Ternary alloy on the simple cubic lattice: how to share the energy among clusters

The infinite simple cubic lattice consists of the integer points (x, y, z), with metric R² = x² + y² + z². Each site holds an atom X, Y or Z. An X or Y has the energy −μ, and a pair of them has V, labelled by its symmetry class and species. Z has no energy.

class | R² | example | pairs per site
1 | 1 | (0,0,0) to (1,0,0) | 3
2 | 2 | (0,0,0) to (1,1,0) | 6

Bound the ground-state energy per site, E₀, for (V₁_XX, V₁_YY, V₁_XY, V₂_XX, V₂_YY, V₂_XY, μ_X, μ_Y) = (4, 4, 3, 2, −1, 1, 23, 4), (3, −1, 1, 1, 3, −2, 4, 2) and (4, 4, 3, −1, 2, 3, 4, 31).

With θ and P the fractions of sites and of ordered pairs that hold those species, the energy per site is E = 3V₁_XX P₁_XX + 3V₁_YY P₁_YY + 6V₁_XY P₁_XY + 6V₂_XX P₂_XX + 6V₂_YY P₂_YY + 12V₂_XY P₂_XY − μ_X θ_X − μ_Y θ_Y. If a cluster's energy ε averages to E over its symmetry images, then E₀ ≥ min ε. Equal shares divide each coefficient by the number of such terms in the cluster. Optimized shares, from a linear program, move weight between terms that are congruent under the lattice's symmetries. Consistent marginals also allow differences of congruent products that are not in H, which average to zero too. Every bound is checked exactly on all states. The clusters need not be nested, and a site's letter also stands for its value.

sites | cluster | terms in θ_X, θ_Y, P₁_XX, P₁_YY, P₁_XY, P₂_XX, P₂_YY, P₂_XY | states up to symmetry
4 | a (0,0,0), b (1,0,0), c (0,1,0), d (1,1,0) | 4, 4, 4, 4, 8, 2, 2, 4 | 21
7 | a (0,0,−1), b (0,−1,0), c (−1,0,0), d (0,0,0), e (1,0,0), f (0,1,0), g (0,0,1) | 7, 7, 6, 6, 12, 12, 12, 24 | 168
8 | a (0,0,0), b (1,0,0), c (0,1,0), d (1,1,0), e (0,0,1), f (1,0,1), g (0,1,1), k (1,1,1) | 8, 8, 12, 12, 24, 12, 12, 24 | 267

The 4-site cluster can be checked by hand. The table below lists its states up to symmetry, with their sums of the terms in θ_X, θ_Y, P₁_XX, P₁_YY, P₁_XY, P₂_XX, P₂_YY, P₂_XY, and their energies.
For (4, 4, 3, 2, −1, 1, 23, 4), equal shares for (θ_X, θ_Y, P₁_XX, P₁_YY, P₁_XY, P₂_XX, P₂_YY, P₂_XY) are (−23/4, −1, 3, 3, 9/4, 6, −3, 3), which gives ε₁ ≥ −17/2.
For (3, −1, 1, 1, 3, −2, 4, 2), equal shares are (−1, −1/2, 9/4, −3/4, 3/4, 3, 9, −6), which gives ε₂ ≥ −12.
For (4, 4, 3, −1, 2, 3, 4, 31), equal shares are (−1, −31/4, 3, 3, 9/4, −3, 6, 9), which gives ε₃ ≥ −25/2.

abcd | sums of its terms | 4ε₁ | 4ε₂ | 4ε₃
ZZZZ | 0, 0, 0, 0, 0, 0, 0, 0 | 0 | 0 | 0
ZZZX | 1, 0, 0, 0, 0, 0, 0, 0 | −23 | −4 | −4
ZZZY | 0, 1, 0, 0, 0, 0, 0, 0 | −4 | −2 | −31
ZZXX | 2, 0, 1, 0, 0, 0, 0, 0 | −34 | 1 | 4
ZZXY | 1, 1, 0, 0, 1, 0, 0, 0 | −18 | −3 | −26
ZZYY | 0, 2, 0, 1, 0, 0, 0, 0 | 4 | −7 | −50
ZXXZ | 2, 0, 0, 0, 0, 1, 0, 0 | −22 | 4 | −20
ZXXX | 3, 0, 2, 0, 0, 1, 0, 0 | −21 | 18 | 0
ZXXY | 2, 1, 0, 0, 2, 1, 0, 0 | −8 | 8 | −33
ZXYZ | 1, 1, 0, 0, 0, 0, 0, 1 | −15 | −30 | 1
ZXYX | 2, 1, 1, 0, 1, 0, 0, 1 | −17 | −22 | 18
ZXYY | 1, 2, 0, 1, 1, 0, 0, 1 | 2 | −32 | −9
ZYYZ | 0, 2, 0, 0, 0, 0, 1, 0 | −20 | 32 | −38
ZYYX | 1, 2, 0, 0, 2, 0, 1, 0 | −25 | 34 | −24
ZYYY | 0, 3, 0, 2, 0, 0, 1, 0 | 0 | 24 | −45
XXXX | 4, 0, 4, 0, 0, 2, 0, 0 | 4 | 44 | 8
XXXY | 3, 1, 2, 0, 2, 1, 0, 1 | 5 | −2 | 23
XXYY | 2, 2, 1, 1, 2, 0, 0, 2 | 12 | −48 | 44
XYYX | 2, 2, 0, 0, 4, 1, 1, 0 | −6 | 48 | −22
XYYY | 1, 3, 0, 2, 2, 0, 1, 1 | 7 | 2 | 5
YYYY | 0, 4, 0, 4, 0, 0, 2, 0 | 8 | 52 | −28

For (4, 4, 3, 2, −1, 1, 23, 4), take species X where y + z ≡ 0 mod 2; otherwise species Z (2-site cell). Its moments (θ_X, θ_Y, P₁_XX, P₁_YY, P₁_XY, P₂_XX, P₂_YY, P₂_XY) are (1/2, 0, 1/6, 0, 0, 1/6, 0, 0), so E₀ ≤ −15/2. The table gives a lowest state of each cluster under equal shares, and its lower bounds. Gaps, in brackets, are relative to the ordering energy (a uniformly random configuration’s energy minus this one’s), −7/3 + 15/2 = 31/6. Consistent marginals gain nothing over optimized shares on these clusters. An entry “same” repeats the bound to its left.

sites | lowest state | equal | optimized
4 | ZZXX | −17/2 (19%) | same
7 | YYYZYYY | −66/7 (37%) | −15/2
8 | ZZXXXXZZ | −15/2 | same

So E₀ = −15/2. On 7 sites equal shares pick YYYZYYY, which, averaged over the cluster's symmetries, gives ⟨dʸ⟩ = 0 but ⟨aʸ⟩ = 1 (aˣ is 1 if a holds X, and otherwise 0), although these are congruent.

For (3, −1, 1, 1, 3, −2, 4, 2), take species Z at (0,0,0), (0,1,1); species Y at (1,0,0), (1,1,0), (1,1,1); otherwise species X, with periods (2,0,0), (0,2,0), (0,0,2) (8-site cell). Its moments are (3/8, 3/8, 1/12, 1/6, 1/8, 1/12, 1/12, 5/24), so E₀ ≤ −17/4. Gaps, in brackets, are relative to the ordering energy, −2/3 + 17/4 = 43/12. Consistent marginals gain nothing over optimized shares on these clusters.

sites | lowest state | equal | optimized
4 | XXYY | −12 (216%) | same
7 | XXYZYXX | −62/7 (129%) | −47/9 (27%)
8 | ZXXZYXYY | −17/4 | same

So E₀ = −17/4. On 7 sites equal shares pick XXYZYXX, which gives ⟨dˣ⟩ = 0 but ⟨aˣ⟩ = 2/3.

For (4, 4, 3, −1, 2, 3, 4, 31), take species Y where y + z ≡ 0 mod 2; otherwise species Z (2-site cell). Its moments are (0, 1/2, 0, 1/6, 0, 0, 1/6, 0), so E₀ ≤ −23/2. Gaps, in brackets, are relative to the ordering energy, −7/3 + 23/2 = 55/6. Consistent marginals gain nothing over optimized shares on these clusters.

sites | lowest state | equal | optimized
4 | ZZYY | −25/2 (11%) | same
7 | YYYZYYY | −102/7 (34%) | −23/2
8 | ZZYYYYZZ | −23/2 | same

So E₀ = −23/2.

The linear programs for the two largest clusters took 0.07 s on 7 sites and 0.09 s on 8 sites.